Fermions at fillings 1/3, 1/2 and 3/5 of the lowest Landau level, with V₁ = 1 and V₅ = 0.2

Spin-polarized fermions on the infinite plane are confined to the lowest Landau level, with ν particles per flux quantum. A pair with relative angular momentum m costs Vₘ, with V₁ = 1 and V₅ = 0.2, and all others zero. We bound e, the least energy per particle, in this projected model.

Bounds are rounded outwards: lower ones down, and upper ones (the trial states' energies) up. Gaps and percentages come from the printed numbers.

The guiding centres Rⱼ have a structure factor s = ⟨|Σⱼ exp(ik·Rⱼ)|²⟩/N ≥ 0, averaged over angles and without the mean density's peak. Write x = k² and [f] = ∫s f exp(−x/2) dx. A particle has on average aₘ = 2ν − 2(−1)ᵐ + [Lₘ] ≥ 0 partners of relative angular momentum m, with Laguerre's Lₘ(x). The statistics make aₘ = 0 for even m. Pairs of holes can't be negative in number either, so aₘ ≥ 8 − 4/ν for odd m. With U = L₁ + 0.2L₅ = 6/5 − 2x + x² − (1/3)x³ + (1/24)x⁴ − (1/600)x⁵, e = ½ΣVₘaₘ = 1.2ν + 1.2 + [U]/2. Since s ≥ 0, any W ≤ U has [W] ≤ [U]. A certificate is a W whose moment the constraints bound from below. Interval arithmetic proves each inequality for all x > 0.

Those are the pair constraints. For three-fermion operators O, ⟨O†O + OO†⟩ ≥ 0 gives matrix conditions on the same unknowns. T2 is for a pair with odd m and a hole with angular momentum j about it, up to some m + j. Its diagonal is aₘ/4 + [ψ] ≥ 1, where ψ = 2(i!/(i + l)!) xˡ Lᵢ⁽ˡ⁾(x)² exp(−x/2), i = min(m, j) and l = |m − j|. T1 is for three particles, up to some total angular momentum, and starts with 3a₁ + a₃ ≥ 16 − 16/(3ν).

ν = 1/3. No short certificate was found that gains much.

ν = 1/2. Use T2 for m = 1 and j = 4, with ψ = (1/12)x³(4 − x)² exp(−x/2). The optimum with pair constraints alone violates it, with a₁/4 + [ψ] = 0.483.
W = −1.36L₀ + 0.5525L₁ − 0.65L₂ + 0.14L₃ − 0.11L₄ − 0.1L₆ + 0.53ψ = −1.5275 + 1.3675x − 2.39x²/2 + 2.3x³/6 − 1.61x⁴/24 + 0.6x⁵/120 − 0.1x⁶/720 + 0.53ψ ≤ U

x | 0.5 | 1 | 2.4 | 5 | 7 | 10 | 18.9
U | 0.411 | −0.093 | −1.198 | −4.633 | −6.103 | −2.133 | −633
W | −1.046 | −0.793 | −1.213 | −4.667 | −8.282 | −23.03 | −642

So [W] = −145/48 + 0.53(a₁/4 + [ψ] − 1) + 0.14(3a₁ + a₃ − 16/3), and e ≥ 1.8 − 145/96 = 139/480.

ν = 3/5. Take W = U.

So [W] = −2.24 + (a₁ − 4/3) + 0.2(a₅ − 4/3), and e ≥ 1.92 − 1.12 = 0.8.

Upper bounds come from Hartree–Fock states. Uniform occupation gives 2νΣVₘ, and each density wave adds its direct energy less its exchange. Laughlin's 1/p state has aₘ = 0 for m < p, so its energy is at most the largest that the constraints then allow. Each crystal starts as named and is iterated towards self-consistency, which changes its pattern where marked. Two crystals that converged poorly are left out.

State | ν = 1/3 | ν = 1/2 | ν = 3/5
uniform occupation | 0.800 | 1.200 | 1.440
stripes | 0.396 (period 3.2) | 0.851 (period 3.2) | 1.174 (period 3.2)
triangular Wigner crystal | 0.350 | 0.786 | 1.136 (of holes)
triangular crystal of 2-particle bubbles | 0.612 | 0.913 (partly rearranged) | 1.219 (of holes, partly rearranged)
Laughlin fluid | 0.344 (1/3) | – | –
triangular crystal of 3-particle bubbles | – | 0.850 (relaxed to another pattern) | –
domains of Laughlin's 1/3 and 2/3 | – | 1.029 | 1.258

Optimized lower bounds follow, first from the pair constraints up to a given m, and last with one group of them left out.

Constraints | ν = 1/3 | ν = 1/2 | ν = 3/5 | Time
m ≤ 5 | 0 | 0 | 0.800 | 0.02 s
m ≤ 7 | 0 | 0.191 | 0.800 | 0.03 s
m ≤ 11 | 0 | 0.195 | 0.800 | 0.03 s
m ≤ 15 | 0 | 0.195 | 0.800 | 0.06 s
m ≤ 19 | 0 | 0.199 | 0.800 | 0.07 s
pairs and T1 to 15 | 0 | 0.413 | 0.823 | 0.2 s
pairs and T2 to 4 | 0 | 0.199 | 0.800 | 0.09 s
pairs and T2 to 10 | 0 | 0.485 | 0.868 | 0.3 s
pairs and T1 to 15 and T2 to 16 | 0.003 | 0.535 | 0.908 | 1.2 s
m ≤ 19 without aₘ ≥ 0 | −0.545 | 0.191 | 0.799 | –
m ≤ 19 without hole pairs | – | – | 0.636 | –

With gaps relative to the best trial energy:
At ν = 1/3, 0.003 ≤ e ≤ 0.344 (99.1%); T1 and T2 close 0.87% of the gap that pairs leave.
At ν = 1/2, 0.535 ≤ e ≤ 0.786 (32%); T1 and T2 close 57% of the gap that pairs leave.
At ν = 3/5, 0.908 ≤ e ≤ 1.136 (20%); T1 and T2 close 32% of the gap that pairs leave.

The first amplitudes at the relaxations' optima are uncertified. They're left out for ν = 1/3.

m | 1 | 3 | 5 | 7
ν = 1/2: aₘ with pair constraints | 0.23 | 4.68 | 0.86 | 0.13
with T1 and T2 | 0.74 | 3.30 | 1.64 | 1.17
in the best trial state | 1.17 | 2.58 | 1.99 | 1.50
ν = 3/5: aₘ with pair constraints | 1.33 | 3.78 | 1.33 | 2.37
with T1 and T2 | 1.40 | 3.44 | 2.11 | 1.74
in the best trial state | 1.72 | 2.68 | 2.74 | 2.19